Band minimum with Rashba spin–orbit coupling, in a rectangular lattice with plane group p2mm

A spin-½ particle in the infinite plane has H = p² + 1.5 p₁σy − 1.5 p₂σx + V, where p₁ and p₂ are the components of −i∇ along ∇x and across it (on the side of ∇y), and

V = −0.3 C₁ + 0.2 C₂
C₁ = cos y
C₂ = cos x cos y

The coordinates are the phases bᵢ·r of the cell's reciprocal basis, so ∇² = ∂x² + 0.75∂y², with energies in units of ħ²b₁²/2m. Reciprocal vectors G = (h, j) have integer entries, and |G|² = h² + 0.75j². Bound its least energy E₁ over all Bloch vectors.

Bounds are rounded outwards (lower ones down, upper ones up), and squared distances are rounded up. Percentages come from the printed numbers.

Term by term, V ≥ v = −(0.3×1 + 0.2×1) = −0.5. First bound E₀, the least energy of p² + V, whose eigenfunction is positive and so fully symmetric.

function | t = p² | mean square
f₁ = 1 | 0 | 1
f₂ = cos y | 0.75 | 1/2
f₃ = cos x | 1 | 1/2
f₄ = cos x cos y | 1.75 | 1/4
f₅ = cos 2y | 3 | 1/2
f₆ = cos x cos 2y | 4 | 1/4

C₁f₁ = f₂
C₂f₁ = f₄
Vf₁ = −0.3 f₂ + 0.2 f₄
C₁f₂ = (1/2) f₁ + (1/2) f₅
C₂f₂ = (1/2) f₃ + (1/2) f₆
Vf₂ = −0.15 f₁ + 0.1 f₃ − 0.15 f₅ + 0.1 f₆

Orthogonal to f₁ and f₂, p² + V ≥ t + v ≥ 1 − 0.5 = 0.5. So E = −0.065 is a lower bound if the Schur complement of p² + V − E on f₁ and f₂ is nonnegative. Each other function lowers that by at most the product of its couplings over t + v − E, which leaves [[a, b], [b, c]], with
a = 0.065 − 0.01/1.315 ≥ 0.0573
c = 0.4075 − 0.005/0.565 − 0.01125/2.565 − 0.0025/3.565 ≥ 0.3935
b = −0.15
As a > 0 and ac ≥ b², E₀ ≥ −0.065. From above, f₁ + u f₂ has energy (−0.3 u + 0.375 u²)/(1 + 0.5 u²), and u = 0.37 gives E₀ ≤ −0.055. More functions give −0.0631 ≤ E₀ ≤ −0.0630.

Without V the least energy is min [p² − 1.5 |p|] = −0.5625, so E₁ ≥ −1.063. Multiplying the minimizing spinor plane wave by that eigenfunction gives E₁ ≤ E₀ − 0.5625 ≤ −0.625. Completing squares, H = (p₁ + 0.75σy)² + (p₂ − 0.75σx)² − 1.125 + V. A gauge field, even a matrix one, can't bring the kinetic energy below that of the spinor's modulus, so this diamagnetic inequality gives E₁ ≥ E₀ − 1.125 ≥ −1.189. Or give a share s of p² to the spin terms and the rest to V, and add the two parts' least energies. These rows include the best of s = 0.1, 0.2, …, 0.9:

s | spin part ≥ | lattice part ≥ | E₁ ≥
0.7 | −0.804 | −0.166 | −0.970
0.9 | −0.625 | −0.283 | −0.908

V's symmetries, with the spin turned to match, and time reversal leave 1/4 of the zone, a quadrilateral with corners Γ = (0, 0), Y = (0, 1/2), X = (1/2, 0) and S = (1/2, 1/2). Keep 82 spinor waves, and use H ≥ p² − 1.5 |p| − 0.5 on the rest, with |p| ≥ |G| − max |k|, in a Schur complement at energy 0.5, to get a lower matrix. Cut the domain into cells, and let μ be the lower matrix's least eigenvalue at k, which is at most the lowest band there. For any point c, μ − |k − c|² is concave in k, so its least value at the corners bounds the whole cell. With rounded entries, eight triangles give E₁ ≥ −0.754:

corners | μ there | c | squared distance to c | least difference
Γ, Y, (1/4, 1/4) | −0.670, −0.651, −0.724 | (0.16, 0.22) | 0.062, 0.085, 0.009 | −0.736
Γ, (1/4, 0), (1/4, 1/4) | −0.670, −0.721, −0.724 | (0.23, 0.13) | 0.066, 0.014, 0.012 | −0.736
(1/4, 0), X, (1/4, 1/4) | −0.721, −0.712, −0.724 | (0.36, 0.13) | 0.025, 0.033, 0.023 | −0.747
(1/4, 1/4), Y, (1/4, 1/2) | −0.724, −0.651, −0.727 | (0.25, 0.38) | 0.013, 0.074, 0.011 | −0.738
(1/4, 1/4), (1/4, 1/2), (3/8, 3/8) | −0.724, −0.727, −0.735 | (0.3, 0.38) | 0.016, 0.014, 0.006 | −0.741
(1/4, 1/4), X, (1/2, 1/4) | −0.724, −0.712, −0.724 | (0.38, 0.16) | 0.023, 0.034, 0.021 | −0.747
(1/4, 1/4), (1/2, 1/4), S | −0.724, −0.724, −0.725 | (0.38, 0.38) | 0.030, 0.028, 0.026 | −0.754
(3/8, 3/8), (1/4, 1/2), S | −0.735, −0.727, −0.725 | (0.37, 0.47) | 0.007, 0.016, 0.018 | −0.743

Ritz's value at about (0.367, 0.500), found by the bisection below, gives E₁ ≤ −0.736355. The slack is the distance to the best upper bound, as a share of E₀ − E₁ ≈ 0.673. Now bisect the worst cell repeatedly, each half keeping its parent's bound if that is better. Here the corner values and distances aren't rounded.

method | E₁ ≥ | slack | time
diamagnetic | −1.189 | 67% | –
sharing, s = 0.9 | −0.908 | 26% | –
two triangles | −0.809 | 11% | 15 ms
eight triangles | −0.752 | 2.3% | 88 ms
30 triangles | −0.73709 | 0.11% | 0.3 s
120 triangles | −0.736364 | 0.0013% | 1.2 s

So −0.736364 ≤ E₁ ≤ −0.736355. At Γ the band is at least −0.670, so the minimum isn't there. The spin terms gain between 1.19 and 1.20 times what they do without V. At other couplings:

spin–orbit terms times | E₀ − E₁ | without V | a near-best k
0.5 | [0.185, 0.186] | 0.141 | (0.27, 0.50)
1 | [0.673, 0.674] | 0.563 | (0.37, 0.50)
1.5 | [1.413, 1.414] | 1.266 | (0, 0.38)